The vertical singlet–triplet gap of [CH₂CHCHCHCHCHCH₂]⁻, by partitioning

C₇H₉⁻ is the planar all-trans zigzag CH₂–CH–CH–CH–CH–CH–CH₂, numbered 1 to 7 in that order. Its chain bonds lie in the yz plane at ±30° to +y, with the even atoms towards +z, and all its angles are 120°. Its bonds, and their symmetric copies, are C1–C2 = 1.38, C2–C3 = 1.43, C3–C4 = 1.41 and C–H = 1.09 Å. Ĥ is the Coulomb Hamiltonian of 8 π electrons (44 more are frozen) in 7 orbitals: π₁² π₂² π₃² π₄² of Hartree–Fock (RHF) in cc-pVDZ, and the 3 virtual π combinations closest to the STO-3G space. Its rounded integrals define a finite-basis problem, not the continuum one. Energies are in mEh, with totals counted from E(RHF) = −270.234 Eh. The Fock levels are π₁ −287 (23% on C4), π₂ −238 (23% each on C2 and C6), π₃ −152 (24% each on C1 and C7), π₄ −23 (30% each on C3 and C5), π₅ 383 (30% on C4), π₆ 509 (27% each on C2 and C6) and π₇ 594 (26% on C4). Percentages are uncertified weights of orbitals on atoms and, below, of vectors in excitations i → a of the RHF determinant (only the largest are listed). The active orbitals are then relaxed to minimize the mean energy of the two states below (CASSCF), and keep their names.

Bound G = E(triplet) − E(singlet) between the lowest states of each spin in these orbitals (labels in C₂v), from growing sets of perturbatively selected configurations. Bounds are rounded outwards. Widths are taken from the printed bounds; other table entries, intermediate steps and diagnostics use unrounded values.

As an exception, the bounds on G come from the printed bounds on the two energies. The Ritz bound U is rounded up.

Each set starts from the heaviest configuration in its spin's lowest state, as found by an untimed diagonalization. The kept configurations give a Ritz bound U, with residual r. Replacing Ĥ's block among the others by anything smaller gives a lower bound, as a small Schur complement. Two choices are a flat floor q, and a scaled diagonal U + κ(D − U), with D each configuration's mean energy. The best q and κ are found from that whole block, and proved by Cholesky factorizations. For small r, the scaled bound is usually about U − e₂/κ, where e₂ = Σr²/(D − U) is the second-order correction.

The singlet (254 ¹A₁ states) starts from RHF's occupations. Its largest second-order terms are 7.35 (π₄² → π₅²), 5.16 (π₂ π₃ → π₅ π₆) and 5.08 (π₃² → π₅²). With a residual norm of 209.54 and q = 118, the flat bound is 60.16 − √(57.84² + 209.54²) ≈ −157.3.
kept | ms | U | ‖r‖ | q | flat bound | e₂ | κ | scaled bound | state that limits κ
1 | 17 | 2.4 | 210 | 118 | −157.3 | 58.6 | 0.25 | −131.1 | 33% π₄² → π₅²
5 | 15 | −15.7 | 187 | 223 | −119.6 | 39.4 | 0.40 | −96.6 | 10% π₁ π₃ → π₅²
11 | 15 | −30.2 | 164 | 229 | −118.5 | 28.9 | 0.43 | −93.2 | 15% π₂ π₄ → π₅²
28 | 15 | −53.5 | 95.3 | 238 | −93.7 | 8.05 | 0.48 | −73.3 | 18% π₂ π₄ → π₅²
59 | 20 | −61.5 | 61.2 | 295 | −74.7 | 2.47 | 0.57 | −66.3 | 12% π₃ π₄² → π₅² π₇
114 | 29 | −63.5 | 34.6 | 298 | −68.0 | 0.791 | 0.62 | −65.0 | 19% π₃ π₄² → π₅² π₇
With 59 kept, the scaled bound is 1.8 under the uncertified −64.481, and the flat one 10. Plain U − e₂ is no bound: with 1 kept it gives −56.2, above that −64.481.

The triplet (300 ³B₂ states) starts from π₄ → π₅. Its largest second-order terms are 12.2 (π₃ → π₆), 5.72 (π₂ π₄ → π₅ π₆) and 4.72 (π₃ π₄ → π₅²). With a residual norm of 202.71 and q = 140, the flat bound is 116.36 − √(23.64² + 202.71²) ≈ −87.8.
kept | ms | U | ‖r‖ | q | flat bound | e₂ | κ | scaled bound | state that limits κ
1 | 22 | 92.8 | 203 | 140 | −87.8 | 72.8 | 0.16 | −64.7 | 40% π₂ → π₅
6 | 21 | 74.2 | 187 | 184 | −69.1 | 47.9 | 0.31 | −31.4 | 39% π₂ → π₅
12 | 22 | 59.9 | 164 | 204 | −52.0 | 31.4 | 0.40 | −7.8 | 53% π₄ → π₇
32 | 22 | 42.6 | 125 | 212 | −35.0 | 17.0 | 0.45 | 5.3 | 34% π₄ → π₇
68 | 27 | 27.5 | 76.1 | 468 | 12.6 | 5.40 | 0.57 | 16.9 | 12% π₂ π₃ → π₆²
136 | 43 | 22.4 | 46.2 | 647 | 18.6 | 1.52 | 0.66 | 19.9 | 7.0% π₂² → π₆ π₇
With 68 kept, the scaled bound is 3.8 under the uncertified 20.657, and the flat one 8.1. Plain U − e₂ is no bound: with 6 kept it gives 26.3, above that 20.657. Ignoring the signs outside the kept 68, as Gershgorin's discs do, would cut κ from 0.57 to −0.50.

Factorizations show that no other symmetry of either spin in this space falls below its bound. Row by row, with the better lower bound, G lies in [−67.1, 223.9], [−15.7, 170.8], [22.4, 153.1], [58.8, 115.9], [78.4, 93.8] and [83.4, 87.4]. The last is [2.26, 2.38] eV, with a width of 4.7% of the uncertified |G| = 85.14 mEh. In this space the singlet is lower, as row 3 is the first to show.

Varying C2–C3, with new orbitals and about 45% kept:
C2–C3 | singlet | energy | triplet | energy | G
1.30 Å | ¹A₁, 89% RHF's occupations | [−29.5, −28.4] | ³B₂, 88% π₄ → π₅ | [44.4, 46.2] | [72.8, 75.7]
1.43 Å | ¹A₁, 89% RHF's occupations | [−65.0, −63.5] | ³B₂, 86% π₄ → π₅ | [19.9, 22.4] | [83.4, 87.4]
1.60 Å | ¹A₁, 89% RHF's occupations | [−36.5, −34.7] | ³B₂, 81% π₄ → π₅ | [62.0, 65.4] | [96.7, 101.9]
1.70 Å | ¹A₁, 89% RHF's occupations | [−1.9, 0.1] | ³B₂, 75% π₄ → π₅ | [104.3, 108.0] | [104.2, 109.9]

So G rises at each step from 1.30 Å to 1.70 Å.